A quantum dot of 20 unit cubes in three layers

Layer 1:
· A · · ·
B C D E ·
F G H I ·
· · · · ·

Layer 2:
· · · J ·
· K L M N
O P Q R ·
S · · · ·

Layer 3:
· · · · ·
· · · · ·
· · · T ·
· · · · ·

Layers are stacked along z, with x to the right and y up the page. Bound the lowest eigenvalue λ of the continuum −∇² in the union of A to T, with ψ = 0 on its surface. Where is the coarse lower bound's slack?

Bounds are rounded outwards (lower ones down, upper ones up). Gaps come from the printed bounds.

Enlarging the dot lowers λ, so the enclosing 5×4×3 box gives λ ≥ π²(1/25 + 1/16 + 1/9) ≥ 2.108. The ball of the same volume 20, with a radius just under 1.6839, lies lower too (Faber–Krahn), so λ ≥ π²/1.6839² ≥ 3.480. Along a wall-to-wall chord of length ℓ, the kinetic energy is at least π²/ℓ² per unit probability. Summed over the axis-parallel chords through a point, 1/ℓ² is 1/16 + 1/9 + 1/9 = 41/144 in R; 1/16 + 1/9 + 1/4 = 61/144 in C, G, I and M; 1/16 + 1/4 + 1/4 = 9/16 in D, E, F, H, K, L, O, P and Q; 1/16 + 1/4 + 1 = 21/16 in B; 1/16 + 1 + 1 = 33/16 in N; 1/9 + 1 + 1 = 19/9 in A, J and T; and no less in S. So λ ≥ 41π²/144 ≥ 2.810.

A plane section, which costs at least its own lowest level (certified separately), can replace two of the chords. Each cube then pays for its section and for the chord normal to it.

normal | sections and their lower bounds | a cheapest cube | λ ≥
x | EIJMRT 4.47; ACGKP 4.69; DHLQ 4.93; BFOS 8.58; N 19.73 | E: 4.47 + π²/16 | 5.08
y | FGHIOPQRT 3.04; BCDEKLMN 3.43; A, J, S 19.73 | G: 3.04 + π²/9 | 4.13
z | ABCDEFGHI 2.88; JKLMNOPQRS 3.30; T 19.73 | I: 2.88 + π²/9 | 3.97

The inscribed 3×2×2 box CDEGHIKLMPQR gives λ ≤ 11π²/18 ≤ 6.032. A better trial state mixes the normalized ground states of four boxes, each extended by zero: u₁ on CDEGHIKLMPQR (3×2×2, level 6.032), u₂ on BCDEFGHI (4×2×1, level 12.96), u₃ on FGHIOPQR (4×1×2, level 12.96) and u₄ on JMR (1×3×1, level 20.84). Where they overlap, (∫uᵢuⱼ, ∫∇uᵢ·∇uⱼ) is (0.534, 2.97) for u₁u₂ and u₁u₃; (0.174, 0.812) for u₁u₄; (0.360, 2.00) for u₂u₃; (0.0516, 0.216) for u₃u₄. These are rounded to the safe side, and ψ = 50u₁ + 2u₂ + 2u₃ + u₄ has ∫ψ² ≥ 2743.0864 and ∫|∇ψ|² ≤ 16490.584, so λ ≤ 6.012.

Hersch's method gives each shared face its own number p, and adds p∫ψ² over that face to the energy on one side and −p∫ψ² on the other, which changes nothing in total. Each cube then separates into intervals with these Robin coefficients at their ends (∞ at walls), and λ is at least the lowest cube's level. The table gives each interval's two coefficients and its ground state, with rounded constants and coordinates measured within the cube, and adds up the exact levels, each rounded down.

cube | x ends: ground state | y | z | level ≥
A | (∞, ∞): sin(πx) | (−3.75, ∞): sinh(3.75(1−y)) | (∞, ∞): sin(πz) | 9.86 − 14.04 + 9.86 = 5.68
B | (∞, −2.3): sinh(2.25x) | (−0.7, ∞): sin(0.921(1−y)) | (∞, ∞): sin(πz) | −5.06 + 0.84 + 9.86 = 5.64
C | (2.3, −0.18): sin(0.985x + 0.40) | (−0.08, 3.75): sin(1.20(1−y) + 0.31) | (∞, 0.42): sin(1.80z) | 0.97 + 1.42 + 3.24 = 5.63
D | (0.18, 0.5): cos(0.789x − 0.22) | (0.06, ∞): sin(1.61(1−y)) | (∞, −0.02): sin(1.56z) | 0.62 + 2.58 + 2.42 = 5.62
E | (−0.5, ∞): sin(1.17(1−x)) | (0.14, ∞): sin(1.66(1−y)) | (∞, −0.42): sin(1.25z) | 1.35 + 2.73 + 1.55 = 5.63
F | (∞, −1.39): sinh(1.12x) | (∞, 0.7): sin(1.92y) | (∞, 0.41): sin(1.80z) | −1.27 + 3.68 + 3.22 = 5.63
G | (1.39, −0.35): sin(0.639x + 0.43) | (∞, 0.08): sin(1.62y) | (∞, 0.07): sin(1.61z) | 0.40 + 2.62 + 2.60 = 5.62
H | (0.35, 0.62): cos(0.940x − 0.36) | (∞, −0.06): sin(1.53y) | (∞, −0.03): sin(1.55z) | 0.88 + 2.34 + 2.40 = 5.62
I | (−0.62, ∞): sin(1.03(1−x)) | (∞, −0.14): sin(1.48y) | (∞, −0.03): sin(1.55z) | 1.05 + 2.17 + 2.40 = 5.62
J | (∞, ∞): sin(πx) | (−3.75, ∞): sinh(3.75(1−y)) | (∞, ∞): sin(πz) | 9.86 − 14.04 + 9.86 = 5.68
K | (∞, −0.23): sin(1.41x) | (−0.17, ∞): sin(1.45(1−y)) | (−0.42, ∞): sin(1.25(1−z)) | 1.98 + 2.11 + 1.55 = 5.64
L | (0.23, 0.39): cos(0.764x − 0.29) | (0.04, ∞): sin(1.60(1−y)) | (0.02, ∞): sin(1.58(1−z)) | 0.58 + 2.54 + 2.50 = 5.62
M | (−0.39, 3.75): sin(0.931(1−x) + 0.24) | (−0.01, 3.75): sin(1.24(1−y) + 0.32) | (0.42, ∞): sin(1.80(1−z)) | 0.86 + 1.54 + 3.24 = 5.64
N | (−3.75, ∞): sinh(3.75(1−x)) | (∞, ∞): sin(πy) | (∞, ∞): sin(πz) | −14.04 + 9.86 + 9.86 = 5.68
O | (∞, −1.7): sinh(1.55x) | (3.75, ∞): sin(2.55(1−y)) | (−0.41, ∞): sin(1.26(1−z)) | −2.42 + 6.47 + 1.57 = 5.62
P | (1.7, −0.35): sin(0.718x + 0.40) | (∞, 0.17): sin(1.67y) | (−0.07, ∞): sin(1.52(1−z)) | 0.51 + 2.79 + 2.32 = 5.62
Q | (0.35, 0.42): cos(0.850x − 0.39) | (∞, −0.04): sin(1.54y) | (0.03, ∞): sin(1.59(1−z)) | 0.72 + 2.38 + 2.52 = 5.62
R | (−0.42, ∞): sin(1.25(1−x)) | (∞, 0.01): sin(1.58y) | (0.03, 3.75): sin(1.27(1−z) + 0.33) | 1.55 + 2.48 + 1.60 = 5.63
S | (∞, ∞): sin(πx) | (∞, −3.75): sinh(3.75y) | (∞, ∞): sin(πz) | 9.86 − 14.04 + 9.86 = 5.68
T | (∞, ∞): sin(πx) | (∞, ∞): sin(πy) | (−3.75, ∞): sinh(3.75(1−z)) | 9.86 + 9.86 − 14.04 = 5.68

Hence λ ≥ 5.62, set by D, G, H, I, L, O, P and Q, which beats the planes' 5.08. Subdividing tightens this. Each row below uses the optimal p on its grid for the lower bound, and Rayleigh–Ritz with piecewise triquadratic functions for the upper one. Graded parts grow as 1:3:5 from both ends.

parts per side | numbers p | functions | lower | upper | gap/upper | time
1 | 30 | 65 | 5.64 | 5.89 | 4.2% | 10 ms
2 equal | 360 | 851 | 5.70 | 5.83 | 2.2% | 60 ms
4 equal | 3360 | 8423 | 5.753 | 5.810 | 0.98% | 0.8 s
4 graded | 3360 | 8423 | 5.769 | 5.806 | 0.64% | 1.0 s
6 graded | 11880 | 30395 | 5.784 | 5.804 | 0.34% | 7.9 s

With undivided cubes, the best p makes all 20 levels equal, and their Lagrange multipliers act as probabilities. On the best trial state the 20 inequalities have a total slack of 5.804 − 5.64 ≈ 0.16. The shares, uncertified, are:

cube | multiplier | trial probability | slack
D | 13.1% | 13.9% | 1.2%
L | 13.3% | 13.9% | 1.3%
Q | 12.8% | 13.8% | 0.7%
H | 12.4% | 13.7% | 0.2%
C | 8.3% | 7.0% | 25.6%
G | 7.2% | 6.8% | 4.9%
P | 6.8% | 6.2% | 12.8%
K | 5.9% | 5.6% | 4.4%
M | 5.7% | 5.1% | 20.2%
R | 4.6% | 4.7% | 11.0%
E | 4.1% | 4.3% | 1.7%
I | 3.6% | 4.1% | 0.2%
F | 0.8% | 0.4% | 3.5%
B | 0.4% | 0.2% | 2.2%
O | 0.5% | 0.2% | 4.7%
A | 0.2% | 0.1% | 1.6%
J, T (each) | 0.1% | <0.1% | 1.3%
N | 0.1% | <0.1% | 1.0%
S | <0.1% | <0.1% | 0.2%